Which operators carry a lower bound: 3 electrons in 5 orbitals of the radical cation of lithium acetylide

C₂HLi⁺, the radical cation of lithium acetylide (SMILES [Li]C#C, with its heavy atoms numbered from the left). It lies along z. Bond lengths in Å: C2–C3 1.19. We keep 3 electrons in 5 atom-centred combinations of ROHF/cc-pVDZ orbitals of the doublet, and freeze the other 12. They are 1 = px(C2), 2 = px(C3), 3 = py(C2), 4 = py(C3), 5 = py(Li).

Let a_p and b_p remove an up and a down electron from orbital p, and E_pq = a_p†a_q + b_p†b_q. Then H = Σ h_pq E_pq + ½ Σ (pq|rs) (E_pq E_rs − δ_qr E_ps) is defined by these rounded integrals, with h_pq = h_qp and (pq|rs) = (qp|rs) = (rs|pq). Any others are set to zero. That can drop small repulsion integrals, apart from their mean field, which we add to h. With that and the rounding, this H is only a model of the active space. Energies are in millihartree.
h11 = −1364, h22 = −1436, h33 = −1364, h44 = −1444, h55 = −556, h12 = −189, h34 = −193, h35 = −50, h45 = 7
(11|11) = 644, (11|22) = 363, (11|33) = 580, (11|44) = 355, (11|55) = 180, (22|22) = 629, (22|33) = 354, (22|44) = 568, (22|55) = 136, (33|33) = 651, (33|44) = 367, (33|55) = 184, (44|44) = 638, (44|55) = 137, (55|55) = 214
(12|12) = 7, (13|13) = 34, (24|24) = 33, (34|34) = 8, (35|35) = 2
(11|12) = −7, (11|34) = −5, (11|35) = −5, (22|12) = −7, (22|34) = −4, (22|45) = −2, (33|12) = −7, (33|34) = −4, (33|35) = −7, (44|12) = −7, (44|34) = −4, (44|45) = −3
(12|34) = 5, (13|24) = 5

E₀ is the lowest energy of this finite-basis H for 3 electrons with total spin 1/2. ⟨H⟩ is linear in the moments γ_pq = ⟨E_pq⟩ and Γ(pq|rs) = ⟨E_pq E_rs⟩ − δ_qr γ_ps, the spin-free one- and two-electron reduced density matrices (RDMs). As H is real, we can take the state to be real, with γ_pq = γ_qp and Γ(pq|rs) = Γ(rs|pq) = Γ(qp|sr). Minimizing ⟨H⟩ over all values of the moments that meet a chosen set of necessary conditions is a semidefinite program, and gives a lower bound (the variational 2-RDM method, or bootstrap).

Our operators are the excitations E_pq, the triplet excitations M_pq = √6 b_p†a_q, the singlet pairs S_pq = b_q a_p + b_p a_q, the triplet pairs T_pq = √6 a_q a_p, the hole pairs S† and T†, and c_p = √2 a_p and c†. The square roots only clear fractions. Averaging a state over all directions of its spin leaves γ and Γ unchanged, so we always do so, for trial states too. Then γ and Γ determine the averages of our operators' products. Normal ordering gives
⟨E_pq†E_rs⟩ = δ_pr γ_qs + Γ(qp|rs)
⟨M_pq†M_rs⟩ = 3δ_pr γ_qs − Γ(qp|rs) − 2Γ(qs|rp)
⟨S_pq†S_rs⟩ = Γ(pr|qs) + Γ(ps|qr)
⟨T_pq†T_rs⟩ = Γ(pr|qs) − Γ(ps|qr)
For holes, add 2δ_pq w_rs + 2δ_rs w_pq − δ_ps w_rq − δ_rq w_ps to each Γ(pq|rs), where w = δ − γ.

The N-representability conditions that we impose are:
- Sum rules, two for the number of electrons and one for the total spin: R = Σ γ_pp − 3, R_pq = Σ_r Γ(pq|rr) − 2γ_pq and V = Σ Γ(pq|qp) are zero.
- Box bounds: 0 ≤ γ_pp ≤ 2, 0 ≤ Γ(pp|qq) ≤ 4, and any other γ is within ±1 and Γ within ±2.
- ⟨A†A⟩ ≥ 0 for each single operator A above.
- The square O†O has ⟨O†O⟩ ≥ 0 for every real combination O of the operators in a chosen basis, so that their moment matrix ⟨A†B⟩ is positive semidefinite. It has a block for each type of operator, and the constant 1 counts as type E. Complete blocks give the P (S, T), Q (S†, T†) and G (E, M) conditions.

This H is small enough to diagonalize, so we do that first. To make a trial state, we take the main kets of the exact lowest state, and optimize and round their amplitudes. This trial state, which we don't normalize, gives an upper bound. In its kets, pq creates the singlet pair a_p†b_q† + a_q†b_p†, pp creates a_p†b_p†, and a lone p creates a_p†.
ψ = 50|12 4⟩ + 43|22 3⟩ + 41|12 3⟩ + 38|11 4⟩ + 33|22 4⟩ + 22|11 3⟩ + 4|12 5⟩ + 4|22 5⟩ + 3|24 1⟩ + 2|11 5⟩
Its energy is U ≈ −3432.849, and its correlation energy, counted from the determinant of its most occupied natural orbitals, is 38. The orbitals hold 0.92, 1.08, 0.44, 0.56 and 0.00 electrons. By the gap we mean U minus the lower bound, and by a gain or loss a rise or fall of the lower bound. We also use E₀ to judge our progress and decide when to stop.

We start with all 111 operators in the basis. The bound is then −3438.27, and the gap is 5.42. Adding the T1 and T2 conditions as well, ⟨O†O + OO†⟩ ≥ 0 for every cubic O, would leave 3.62. The question is which of our operators the bound needs, if we let the gap grow to a limit of about 31. Choices are made before rounding, and ties or very near ties are broken arbitrarily. Gains, losses and computed bounds follow from the rounded gaps, so a very small gain or loss shows as zero. Moments, matrix entries, weights and other diagnostics are each rounded from unrounded values, so they can disagree in the last digits, or show as zero when small. Numbers are computed in floating point unless they are called proved. Proved bounds are rounded outwards, and the windows between them come from the printed numbers, as do percentages. By the minimizer we mean the optimal moments, taken near their analytic centre if they aren't unique.

Leaving aside the smallest blocks:
block | operators | gap without it | gap with no other block
E | 26 | 51.8 | 76.2
M | 25 | 5.85 | 250.1
S | 15 | 17.72 | 758
S† | 15 | 12.64 | 825
T | 10 | 14.19 | 991
T† | 10 | 5.42 | 989

The dual solution is a certificate: it writes ⟨H⟩ as the bound plus nonnegative terms, such as weighted squares. A term's slack is its value in ψ, so the slacks add up to the gap and show where the bound, or ψ, falls short. In a tight certificate, an operator's square can therefore have a large weight only if the operator nearly annihilates ψ. A certificate's split into squares isn't unique, so squares that we quote in different places can come from different splits.

These are some of the certificate's main squares:
weight | operator | slack
87 | E22 + 0.93 E44 − 0.82 E11 − 0.74 E33 + … | 1.4
66 | T23 − 0.43 T14 − 0.36 T13 − 0.3 T24 + … | 0.1
54 | S14 − 0.74 S13 − 0.66 S24 + 0.11 S15 + … | 0.2
53 | T14 − 0.68 T13 − 0.51 T24 + 0.15 T15 + … | 0.2
43 | S12 − 0.76 S11 − 0.7 S22 − 0.06 S44 + … | 0.6
The operator T23 − 0.9 T24 takes an electron from the antibonding combination of py(C2) and py(C3), φ3 − 0.9φ4 (where φ_p is orbital p), which holds only 0.015 electrons. So its square averages to only 0.045 in ψ, against 0.81 for T23 alone.
The operator S14 − 1.1 S13 takes an electron from the antibonding combination of py(C3) and py(C2), φ4 − 1.1φ3, which holds only 0.015 electrons. So its square averages to only 0.019 in ψ, against 0.33 for S14 alone.
The operator T14 − 1.1 T13 takes an electron from the antibonding combination of py(C3) and py(C2), φ4 − 1.1φ3, which holds only 0.015 electrons. So its square averages to only 0.045 in ψ, against 0.84 for T14 alone.

We first remove the whole of blocks T†, c and c†, which leaves a gap of 5.42. We then try removing each operator in turn, and drop the constant, E13, E14, E15, E23, E24, E25, E31, E32, E41, E42, E51, E52, E54, E55, M13, M14, M15, M23, M24, M25, M31, M32, M41, M42, M51, M52, M53, M54, M55, S45, S55, S13†, S14†, S15†, S23†, S24†, S25†, S35†, S45†, S55† and T45, which add little. That leaves a gap of 5.53. From here we remove one operator at a time. Removing an operator is like adding an infinite ε to its diagonal entry in the moment matrix. As ε grows, the bound falls at the rate Z, the operator's diagonal entry in the certificate's Gram matrix. But Z shrinks as other operators take over, at first over the range r = −Z/(dZ/dε). So Zr is a rough guide to the loss. It is usually too low, and far too low if the others can't take over fully. One extra solve gives Z and r for every operator, from the interior-point solver's Hessian on the central path at a barrier weight of gap/200. The first time, we try every removal by solving again. After that we try the four with the least Zr, five at random, and those that lost least when last tried. We take the one that loses least, and the tables show it with a random sample of the others that we tried.

Next we remove S35, which leaves a gap of 5.56.

With 48 operators left, the gap is 5.56. We try 12 removals, and show 8.
operator | Z | r | Zr | loss
E53 | 0.12 | 0.69 | 0.083 | 4.07
M12 | 1.4 | 0.082 | 0.11 | 0.14
M44 | 3.5 | 0.12 | 0.42 | 0.63
M45 | 20 | 0.031 | 0.62 | 6.15
S12 | 46 | 0.21 | 10 | 13.04
S22† | 2.4 | 0.37 | 0.89 | 2.21
T34 | 46 | 0.0012 | 0.055 | 19.97
T35 | 71 | 0.00079 | 0.056 | 0.07
We remove T35, which takes a triplet pair from py(C2) and py(Li).
The new minimizer has Γ(34|43) = 0.298 (0.00 in ψ; coefficient 8 in ⟨H⟩, counting every term with this moment), Γ(33|44) = 0.298, Γ(33|45) = 0.018, Γ(33|55) = 0.002, Γ(34|53) = 0.031 and Γ(35|53) = 0.002. For O = T34 + T35,
⟨O†O⟩ = [Γ(33|44) − Γ(34|43)] + [Γ(33|55) − Γ(35|53)] + 2[Γ(33|45) − Γ(34|53)] = 0.000 + 0.000 − 0.026 = −0.026, against 0 in ψ.

Next we remove these, with the gap after each: M12 → 5.80; M11 → 5.83.

With 45 operators left, the gap is 5.83. We try 10 removals, and show 9.
operator | Z | r | Zr | loss
E53 | 0.089 | 0.72 | 0.064 | 4.05
M21 | 3.4 | 0.082 | 0.28 | 0.42
M22 | 1.6 | 0.13 | 0.21 | 0.34
M34 | 1.7 | 0.078 | 0.13 | 0.23
S15 | 42 | 0.052 | 2.2 | 7.31
S34† | 2.3 | 0.14 | 0.32 | 7.93
S44† | 1.2 | 0.29 | 0.35 | 2.22
T12 | 52 | 0.0011 | 0.057 | 19.90
T34 | 46 | 0.0013 | 0.060 | 19.90
We remove M34, which moves an electron from py(C3) to py(C2) and flips its spin.
The new minimizer has γ34 = 0.67 (0.48 in ψ; coefficient −386 in ⟨H⟩) and Γ(33|44) = 0.29 (0.00 in ψ). For A = M45, B = M35, C = M33 and D = M34,
⟨A†A⟩ = 3γ55 − 2Γ(44|55) − Γ(45|54) = 0.034
⟨A†B⟩ = −2Γ(34|55) − Γ(35|54) = −0.026, ⟨B†B⟩ = 3γ55 − 2Γ(33|55) − Γ(35|53) = 0.030
⟨A†C⟩ = −Γ(33|45) − 2Γ(34|53) = −0.083, ⟨B†C⟩ = 3γ35 − 3Γ(33|35) = 0.166, ⟨C†C⟩ = 3γ33 − 3Γ(33|33) = 1.631
⟨A†D⟩ = −3Γ(34|54) = −0.007, ⟨B†D⟩ = 3γ45 − 2Γ(33|45) − Γ(34|53) = 0.153, ⟨C†D⟩ = 3γ34 − 3Γ(33|34) = 1.495, ⟨D†D⟩ = 3γ44 − 2Γ(33|44) − Γ(34|43) = 1.469
So O = A + 0.6B + 0.5C − 0.5D has ⟨O†O⟩ = −0.027, against 0.037 in ψ.

With 44 operators left, the gap is 6.06. We try 13 removals, and show 8.
operator | Z | r | Zr | loss
E34 | 24 | 0.14 | 3.4 | 7.15
E53 | 0.086 | 0.72 | 0.062 | 4.04
M21 | 2.3 | 0.090 | 0.21 | 0.32
M22 | 0.93 | 0.14 | 0.13 | 0.20
M43 | 6.7 | 0.12 | 0.80 | 2.31
M44 | 3.5 | 0.15 | 0.53 | 3.82
S14 | 54 | 0.26 | 14 | 7.53
T34 | 48 | 0.0013 | 0.062 | 19.91
We remove M22, which flips the spin in px(C3).
The new minimizer has Γ(12|22) = 0.28 (0.52 in ψ; coefficient −14 in ⟨H⟩) and γ34 = 0.67 (0.48 in ψ; coefficient −386 in ⟨H⟩). For A = M21, B = M43, C = M44 and D = M22,
⟨A†A⟩ = 3γ11 − 2Γ(11|22) − Γ(12|21) = 1.016
⟨A†B⟩ = −Γ(12|43) − 2Γ(13|42) = −0.133, ⟨B†B⟩ = 3γ33 − 2Γ(33|44) − Γ(34|43) = 1.066
⟨A†C⟩ = −Γ(12|44) − 2Γ(14|42) = 0.044, ⟨B†C⟩ = 3γ34 − 3Γ(34|44) = 1.374, ⟨C†C⟩ = 3γ44 − 3Γ(44|44) = 1.872
⟨A†D⟩ = 3γ12 − 3Γ(12|22) = 1.353, ⟨B†D⟩ = −Γ(22|34) − 2Γ(23|42) = 0.047, ⟨C†D⟩ = −Γ(22|44) − 2Γ(24|42) = 0.217, ⟨D†D⟩ = 3γ22 − 3Γ(22|22) = 1.93
So O = A + B − 0.7C − 0.6D has ⟨O†O⟩ = −0.055, against 0.12 in ψ.

With 43 operators left, the gap is 6.26. We try 10 removals, and show 7.
operator | Z | r | Zr | loss
E53 | 0.090 | 0.72 | 0.065 | 4.04
M21 | 0.18 | 0.62 | 0.11 | 0.18
M33 | 0.40 | 1.2 | 0.48 | 0.87
S33† | 0.67 | 0.46 | 0.31 | 1.29
S44† | 1.1 | 0.32 | 0.35 | 2.08
T12 | 53 | 0.0012 | 0.064 | 19.90
T34 | 48 | 0.0013 | 0.062 | 19.90
We remove M21, which moves an electron from px(C2) to px(C3) and flips its spin.
The new minimizer has Γ(34|55) = 0.014 (0.000 in ψ; coefficient 0 in ⟨H⟩) and γ35 = 0.08 (0.04 in ψ; coefficient −100 in ⟨H⟩). For A = M35, B = M45, C = M21 and D = M33,
⟨A†A⟩ = 3γ55 − 2Γ(33|55) − Γ(35|53) = 0.0303
⟨A†B⟩ = −2Γ(34|55) − Γ(35|54) = −0.0269, ⟨B†B⟩ = 3γ55 − 2Γ(44|55) − Γ(45|54) = 0.0339
⟨A†C⟩ = −Γ(12|35) − 2Γ(15|32) = −0.046, ⟨B†C⟩ = −Γ(12|45) − 2Γ(15|42) = −0.062, ⟨C†C⟩ = 3γ11 − 2Γ(11|22) − Γ(12|21) = 1.01
⟨A†D⟩ = 3γ35 − 3Γ(33|35) = 0.163, ⟨B†D⟩ = −Γ(33|45) − 2Γ(34|53) = −0.086, ⟨C†D⟩ = −Γ(12|33) − 2Γ(13|32) = −0.09, ⟨D†D⟩ = 3γ33 − 3Γ(33|33) = 1.61
So O = A + 0.7B + 0.1C − 0.06D has ⟨O†O⟩ = −0.0040, against 0.016 in ψ.

With 42 operators left, the gap is 6.44. We try 10 removals, and show 7.
operator | Z | r | Zr | loss
E53 | 0.090 | 0.71 | 0.064 | 4.04
M33 | 0.39 | 1.2 | 0.47 | 0.86
M35 | 30 | 0.058 | 1.7 | 9.07
S11† | 1.4 | 0.57 | 0.80 | 1.28
T12 | 53 | 0.0012 | 0.064 | 19.90
T13 | 33 | 0.32 | 11 | 19.55
T34 | 49 | 0.0013 | 0.064 | 19.90
We remove M33, which flips the spin in py(C2). That makes E44 matter more: its loss rises from 30.0 to 54.7.
The new minimizer has γ34 = 0.66 (0.48 in ψ; coefficient −386 in ⟨H⟩) and Γ(34|43) = 0.28 (0.00 in ψ; coefficient 8 in ⟨H⟩). For A = M35, B = M43, C = M44 and D = M33,
⟨A†A⟩ = 3γ55 − 2Γ(33|55) − Γ(35|53) = 0.039
⟨A†B⟩ = −3Γ(34|35) = −0.098, ⟨B†B⟩ = 3γ33 − 2Γ(33|44) − Γ(34|43) = 1.07
⟨A†C⟩ = −2Γ(34|45) − Γ(35|44) = −0.068, ⟨B†C⟩ = 3γ34 − 3Γ(34|44) = 1.36, ⟨C†C⟩ = 3γ44 − 3Γ(44|44) = 1.84
⟨A†D⟩ = 3γ35 − 3Γ(33|35) = 0.30, ⟨B†D⟩ = −3Γ(33|34) = −0.47, ⟨C†D⟩ = −Γ(33|44) − 2Γ(34|43) = −0.83, ⟨D†D⟩ = 3γ33 − 3Γ(33|33) = 1.63
So O = A + 0.5B − 0.5C − 0.3D has ⟨O†O⟩ = −0.085, against 0.083 in ψ.

With 41 operators left, the gap is 7.30. We try 12 removals, and show 6.
operator | Z | r | Zr | loss
E53 | 0.38 | 0.85 | 0.32 | 4.50
S11 | 38 | 0.13 | 4.9 | 31.5
S33 | 26 | 0.089 | 2.3 | 28.4
S11† | 1.5 | 0.57 | 0.86 | 1.26
S22† | 2.6 | 0.49 | 1.3 | 2.20
S44† | 1.1 | 0.43 | 0.47 | 2.24
We remove S11†, which puts a singlet pair into px(C2).

With 40 operators left, the gap is 8.56. We try 12 removals, and show 8.
operator | Z | r | Zr | loss
E53 | 0.40 | 0.86 | 0.34 | 4.53
M43 | 6.4 | 0.18 | 1.2 | 26.8
M44 | 2.3 | 0.20 | 0.46 | 11.19
S23 | 58 | 0.34 | 20 | 21.15
S34 | 35 | 0.47 | 16 | 15.95
S33† | 1.6 | 1.0 | 1.6 | 2.84
T12 | 50 | 0.0017 | 0.085 | 19.82
T34 | 52 | 0.0016 | 0.083 | 19.82
We remove S33†, which puts a singlet pair into py(C2).
The new minimizer has γ34 = 0.69 (0.48 in ψ; coefficient −386 in ⟨H⟩) and γ44 = 0.80 (0.56 in ψ). For A = S34†, B = S44† and C = S33†,
⟨A†A⟩ = 2 − γ33 − γ44 + Γ(33|44) + Γ(34|43) = 1.06
⟨A†B⟩ = −2γ34 + 2Γ(34|44) = −0.99, ⟨B†B⟩ = 4 − 4γ44 + 2Γ(44|44) = 1.12
⟨A†C⟩ = −2γ34 + 2Γ(33|34) = −1.08, ⟨B†C⟩ = 2Γ(34|34) = 0.22, ⟨C†C⟩ = 4 − 4γ33 + 2Γ(33|33) = 1.51
So O = A + 0.7B + 0.6C has ⟨O†O⟩ = −0.34, against 0.19 in ψ.

With 39 operators left, the gap is 11.40. We try 12 removals, and show 9.
operator | Z | r | Zr | loss
E45 | 79 | 0.027 | 2.1 | 16.74
E53 | 0.50 | 0.90 | 0.45 | 4.76
M44 | 1.9 | 0.24 | 0.46 | 11.68
S13 | 56 | 0.45 | 25 | 24.0
S23 | 55 | 0.33 | 18 | 20.3
S22† | 3.5 | 0.60 | 2.1 | 6.55
T12 | 52 | 0.0022 | 0.11 | 19.7
T14 | 76 | 0.47 | 36 | 34.1
T34 | 51 | 0.0022 | 0.11 | 19.7
We remove E53, which moves an electron from py(C2) to py(Li). That makes E44 matter more: its loss rises from 56.5 to 117.3.
The new minimizer has Γ(35|35) = −2 (0.00 in ψ; coefficient 2 in ⟨H⟩), γ33 = 0.68, γ55 = 0.02 and Γ(35|53) = 0. For O = E35 + 0.8 E53,
⟨O†O⟩ = [γ55 + Γ(35|53)] + 0.64[γ33 + Γ(35|53)] + 1.6Γ(35|35) = 0.02 + 0.44 − 3.20 = −2.74, against 0.28 in ψ.

With 38 operators left, the gap is 16.16. We try 13 removals, and show 6.
operator | Z | r | Zr | loss
E35 | 63 | 0.055 | 3.5 | 134.3
S14 | 60 | 0.36 | 22 | 22.6
S34† | 3.0 | 0.61 | 1.8 | 7.92
S44† | 2.4 | 0.63 | 1.5 | 5.52
T12 | 52 | 0.0031 | 0.16 | 19.7
T15 | 56 | 0.088 | 4.9 | 57.6
We remove S44†, which puts a singlet pair into py(C3).
The new minimizer has γ44 = 0.84 (0.56 in ψ) and Γ(14|24) = −0.28 (0.00 in ψ; coefficient 0 in ⟨H⟩). For A = S12†, B = S44†, C = S22† and D = S34†,
⟨A†A⟩ = 2 − γ11 − γ22 + Γ(11|22) + Γ(12|21) = 1.15
⟨A†B⟩ = 2Γ(14|24) = −0.55, ⟨B†B⟩ = 4 − 4γ44 + 2Γ(44|44) = 1.21
⟨A†C⟩ = −2γ12 + 2Γ(12|22) = −0.84, ⟨B†C⟩ = 2Γ(24|24) = −0.47, ⟨C†C⟩ = 4 − 4γ22 + 2Γ(22|22) = 1.36
⟨A†D⟩ = Γ(13|24) + Γ(14|23) = −0.53, ⟨B†D⟩ = −2γ34 + 2Γ(34|44) = −0.83, ⟨C†D⟩ = 2Γ(23|24) = −0.44, ⟨D†D⟩ = 2 − γ33 − γ44 + Γ(33|44) + Γ(34|43) = 1.18
So O = A + B + 0.9C + 0.9D has ⟨O†O⟩ = −2.2, against 1.1 in ψ.

With 37 operators left, the gap is 21.68. We try 12 removals, and show 8.
operator | Z | r | Zr | loss
E35 | 72 | 0.064 | 4.6 | 132.7
S34 | 30 | 0.66 | 20 | 14.0
S12† | 6.5 | 1.0 | 6.5 | 3.80
S22† | 5.0 | 1.3 | 6.5 | 3.80
S34† | 3.9 | 2.0 | 7.8 | 3.80
T12 | 54 | 0.0041 | 0.22 | 17.7
T25 | 27 | 0.072 | 1.9 | 53.8
T34 | 49 | 0.0045 | 0.22 | 17.7
We remove S12†, which puts a singlet pair into px(C2) and px(C3).
The new minimizer has Γ(12|22) = 0.22 (0.52 in ψ; coefficient −14 in ⟨H⟩) and Γ(23|24) = −0.20 (0.00 in ψ; coefficient 0 in ⟨H⟩). For A = S12†, B = S22† and C = S34†,
⟨A†A⟩ = 2 − γ11 − γ22 + Γ(11|22) + Γ(12|21) = 1.02
⟨A†B⟩ = −2γ12 + 2Γ(12|22) = −1.00, ⟨B†B⟩ = 4 − 4γ22 + 2Γ(22|22) = 1.00
⟨A†C⟩ = Γ(13|24) + Γ(14|23) = −0.52, ⟨B†C⟩ = 2Γ(23|24) = −0.41, ⟨C†C⟩ = 2 − γ33 − γ44 + Γ(33|44) + Γ(34|43) = 1.03
So O = A + B + 0.7C has ⟨O†O⟩ = −0.78, against 0.64 in ψ.

Next we remove these, with the gap after each: S22† → 25.48; S34† → 25.48.

Every removal that we try now would take the gap past our limit, so we stop. A check of all the removals shows that the cheapest, of E34, would raise it to 32.5. We end with these 34 operators, for which the bound is −3458.33 and the gap is 25.48:
Block E: E11, E12, E21, E22, E33, E34, E35, E43, E44, E45
Block M: M35, M43, M44, M45
Block S: all but S35, S45 and S55
Block T: all but T35 and T45

Losses don't add. Two operators that can stand in for each other lose more together than the sum, and two that need each other lose less. We try a random 40 of the 376 pairs that share an orbital or a block. These are the three that lose most relative to the sum, the two that lose least, and three more at random:
A | B | without A | without B | without both
E21 | T24 | 10.0 | 16.9 | 129.2
E21 | T25 | 10.0 | 74.5 | 153.5
E33 | S13 | 53.8 | 21.5 | 249.6
E45 | M44 | 21.8 | 15.5 | 152.9
S13 | T13 | 21.5 | 21.5 | 21.5
S13 | T23 | 21.5 | 30.9 | 41.0
S15 | S34 | 74.8 | 24.8 | 110.0
S24 | S25 | 16.9 | 74.5 | 83.4

For a proof in whole numbers, we take the conditions that we chose, and leave out operators or split blocks wherever that loses little. We then search for whole numbers near their sum-of-squares certificate for 4⟨H⟩, by lattice reduction and simulated annealing, having found nothing good enough for 2⟨H⟩. Each Gram matrix Z below is given by its lower triangle. It is positive semidefinite, since in Gaussian elimination every pivot is positive, and so Σ Z_AB ⟨A†B⟩ ≥ 0.

E35: 433
E33: −28 360
E11: 114 296 321
E44: −86 −291 −278 280
E22: −26 −268 −270 220 255
E45: 83 0 −4 9 14 204
E43: 15 215 192 −204 −156 −55 166
E21: 20 179 192 −145 −184 −12 99 138
E34: 0 −209 −172 175 150 0 −128 −99 124
E12: −66 −163 −184 153 156 0 −105 −112 93 108
Pivots: 433, 358, 34, 17, 5.3, 94, 2.1, 0.07, 0.16, 0.45

M45: 268
M35: 83 54
M43: −39 5 19
M44: 7 −8 −9 5
Pivots: 268, 28, 3.0, 0.04

S12: 154
S11: −115 141
S34: 10 0 138
S22: −97 63 0 111
S33: 0 34 −94 0 97
S44: 0 0 −90 33 72 93
Pivots: 154, 55, 136, 48, 2.0, 1.3

S14: 233
S13: −103 216
S23: −76 −119 212
S15: 2 −67 33 197
S24: −115 112 −88 0 179
S25: 6 −10 13 −97 −11 61
Pivots: 233, 170, 51, 158, 0.60, 1.2

T34: 441
T12: 10 436
Pivots: 441, 436

T14: 297
T23: −96 276
T15: 2 33 261
T13: −103 −119 −67 144
T25: 6 13 −97 −10 125
T24: −115 −88 0 112 −11 111
Pivots: 297, 245, 256, 5.6, 39, 0.06

Single squares, with |O|² = O†O: 435|T35|²
Sum rules: −4609 R + 653 R11 + 388 R12 + 749 R22 + 715 R33 + 332 R34 + 793 R44 − 391 R55 + 32 V
Subtract the averages of all these from 4⟨H⟩. For example, these coefficients of 4⟨H⟩ split as follows:
γ12: −1512 = −736 (E) − 776 (sum rules)
γ34: −1544 = −826 (E) − 54 (M) − 664 (sum rules)
Γ(11|12): −56 = 16 (E) − 460 (S) + 388 (sum rules)
Γ(12|22): −56 = −56 (E) − 388 (S) + 388 (sum rules)
Γ(12|33): −56 = 32 (E) − 238 (S) − 238 (T) + 388 (sum rules)
Γ(12|43): 40 = 384 (E) − 152 (S) − 192 (T)
Γ(12|44): −56 = 16 (E) − 230 (S) − 230 (T) + 388 (sum rules)
Γ(13|31): 136 = 216 (S) − 144 (T) + 64 (sum rules)
Γ(24|42): 132 = 179 (S) − 111 (T) + 64 (sum rules)
The remainder is −13827 − 4γ45 + Γ(33|33) + Γ(33|44) + 85Γ(33|55) + 8Γ(35|35) + 682Γ(44|55) + 787Γ(55|55), which by the box bounds is at least −13847.
So E₀ ≥ −13847/4. The computed bound was −3458.33, so this shorter proof gives up 3.42.

With the trial state, we have proved −3461.75 ≤ E₀ ≤ −3432.84, a window of 28.91, or 76% of ψ's correlation energy. Our earlier diagonalization gave E₀ ≈ −3433.29, so the lower bound is off by 28.46 and the upper by 0.45.